Cluster expansion of a lattice gas on the square-octagon lattice: how to share the energy among clusters

The infinite square-octagon lattice consists of the integer points (x, y) with exactly one coordinate divisible by 3, with metric R² = x² + y². Each site has an occupation n = 0 or 1, and H = Σ V nᵢnⱼ + Σ W nᵢnⱼnₖ − Σ μ nᵢ, counting each pair once, with couplings labelled by symmetry class. W acts on every image of the triangle (1,0), (2,0), (0,1) (2 per site).

class | R² | example | pairs per site
1 | 1 | (1,0) to (2,0) | 1/2
2 | 2 | (1,0) to (0,1) | 1
4 | 5 | (2,0) to (0,1) | 2

Bound the ground-state energy per site, E₀, for (V₁, V₂, V₄, W, μ) = (5, −1, 1, 1, 5), (4, 2, −1, 1, 9) and (6, 3, 5, 3, 12).

With spatial averages θ = ⟨n⟩, P = ⟨nᵢnⱼ⟩ and T = ⟨nᵢnⱼnₖ⟩, the energy per site is E = (1/2)V₁P₁ + V₂P₂ + 2V₄P₄ + 2WT − μθ. If a cluster's energy ε averages to E over its symmetry images, then E₀ ≥ min ε. Equal shares divide each coefficient by the number of such terms in the cluster. Optimized shares, from a linear program, move weight between terms that are congruent under the lattice's symmetries. Consistent marginals also allow differences of congruent products that are not in H, which average to zero too. Every bound is checked exactly on all states. The clusters need not be nested, and a site's letter also stands for its value.

sites | cluster | terms in θ, P₁, P₂, P₄, T | states up to symmetry
4 | a (0,−1), b (1,0), c (2,0), d (0,1) | 4, 1, 2, 2, 2 | 12
6 | a (0,−1), b (−2,0), c (−1,0), d (1,0), e (2,0), f (0,1) | 6, 2, 4, 4, 4 | 30
8 | a (0,−2), b (0,−1), c (−2,0), d (−1,0), e (1,0), f (2,0), g (0,1), k (0,2) | 8, 4, 4, 8, 8 | 55
10 | a (0,−1), b (3,−1), c (−2,0), d (−1,0), e (1,0), f (2,0), g (4,0), k (5,0), l (0,1), m (3,1) | 10, 3, 8, 8, 8 | 336
12 | a (0,−2), b (3,−2), c (0,−1), d (3,−1), e (−1,0), f (1,0), g (2,0), k (4,0), l (0,1), m (3,1), o (0,2), p (3,2) | 12, 5, 8, 12, 12 | 1120

The 4-site cluster can be checked by hand. The table below lists its states up to symmetry, with their sums of the terms in θ, P₁, P₂, P₄, T, and their energies.
For (5, −1, 1, 1, 5), equal shares for (θ, P₁, P₂, P₄, T) are (−5/4, 5/2, −1/2, 1, 1), which gives ε₁ ≥ −19/4. Adding (7/8)(a + d) − (7/4)c, which averages to 0, gives ε₁′ ≥ −3.
For (4, 2, −1, 1, 9), equal shares are (−9/4, 2, 1, −1, 1), which gives ε₂ ≥ −35/4. Adding (3/2)(a + d) + (1/4)c − (13/4)b, which averages to 0, gives ε₂′ ≥ −11/2.
For (6, 3, 5, 3, 12), equal shares are (−3, 3, 3/2, 5, 3), which gives ε₃ ≥ −6. Adding (3/4)(a + d) − (3/2)c, which averages to 0, gives ε₃′ ≥ −9/2.

abcd | sums of its terms | 4ε₁ | 8ε₁′ | 4ε₂ | 4ε₂′ | 2ε₃ | 4ε₃′
0000 | 0, 0, 0, 0, 0 | 0 | 0 | 0 | 0 | 0 | 0
0001 | 1, 0, 0, 0, 0 | −5 | −3 | −9 | −3 | −6 | −9
0010 | 1, 0, 0, 0, 0 | −5 | −24 | −9 | −8 | −6 | −18
0011 | 2, 0, 0, 1, 0 | −6 | −19 | −22 | −15 | −2 | −7
0100 | 1, 0, 0, 0, 0 | −5 | −10 | −9 | −22 | −6 | −12
0101 | 2, 0, 1, 0, 0 | −12 | −17 | −14 | −21 | −9 | −15
0110 | 2, 1, 0, 0, 0 | 0 | −14 | −10 | −22 | −6 | −18
0111 | 3, 1, 1, 1, 1 | 1 | −5 | −15 | −21 | 7 | 11
1001 | 2, 0, 0, 0, 0 | −10 | −6 | −18 | −6 | −12 | −18
1011 | 3, 0, 0, 2, 0 | −7 | −14 | −35 | −22 | 2 | 4
1101 | 3, 0, 2, 0, 0 | −19 | −24 | −19 | −20 | −12 | −18
1111 | 4, 1, 2, 2, 2 | 2 | 4 | −20 | −20 | 20 | 40

For (5, −1, 1, 1, 5), take particles only where x + y ≡ 0 mod 2 (8-site cell). Its moments (θ, P₁, P₂, P₄, T) are (1/2, 0, 1/2, 0, 0), so E₀ ≤ −3. The table gives a lowest state of each cluster under equal shares, and its lower bounds. Gaps, in brackets, are relative to the ordering energy (a uniformly random configuration’s energy minus this one’s), −11/8 + 3 = 13/8. Consistent marginals gain nothing over optimized shares on these clusters.

sites | lowest state | equal | optimized
4 | 1101 | −19/4 (108%) | −3
6 | 101101 | −13/3 (82%) | −3
8 | 01011010 | −7/2 (31%) | −3
10 | 1101011011 | −15/4 (46%) | −3
12 | 001110111100 | −10/3 (21%) | −3

So E₀ = −3. On 4 sites equal shares pick 1101, which, averaged over the cluster's symmetries, gives ⟨c⟩ = 0 but ⟨a⟩ = 1, although these are congruent.

For (4, 2, −1, 1, 9), take particles only where 3x + y ≡ 0, 1, 5 mod 6 (8-site cell). Its moments are (1/2, 0, 0, 1/2, 0), so E₀ ≤ −11/2. Gaps, in brackets, are relative to the ordering energy, −15/4 + 11/2 = 7/4. Consistent marginals gain nothing over optimized shares on these clusters.

sites | lowest state | equal | optimized
4 | 1011 | −35/4 (186%) | −11/2
6 | 110011 | −8 (143%) | −11/2
8 | 10111101 | −27/4 (71%) | −11/2
10 | 1110010111 | −73/10 (103%) | −11/2
12 | 110011110011 | −104/15 (82%) | −11/2

So E₀ = −11/2. On 4 sites equal shares pick 1011, which gives ⟨b⟩ = 0 but ⟨a⟩ = 1.

For (6, 3, 5, 3, 12), take particles only where x ≡ 0 mod 3 (4-site cell). Its moments are (1/2, 1/2, 0, 0, 0), so E₀ ≤ −9/2. Gaps, in brackets, are relative to the ordering energy, −5/4 + 9/2 = 13/4. Consistent marginals gain nothing over optimized shares on these clusters.

sites | lowest state | equal | optimized
4 | 1001 | −6 (46%) | −9/2
6 | 011110 | −5 (15%) | −9/2
8 | 10100101 | −6 (46%) | −9/2
10 | 1101001011 | −57/10 (37%) | −9/2
12 | 111100001111 | −28/5 (34%) | −9/2

So E₀ = −9/2.

The linear programs for the two largest clusters took 0.1 s on 10 sites and 0.4 s on 12 sites.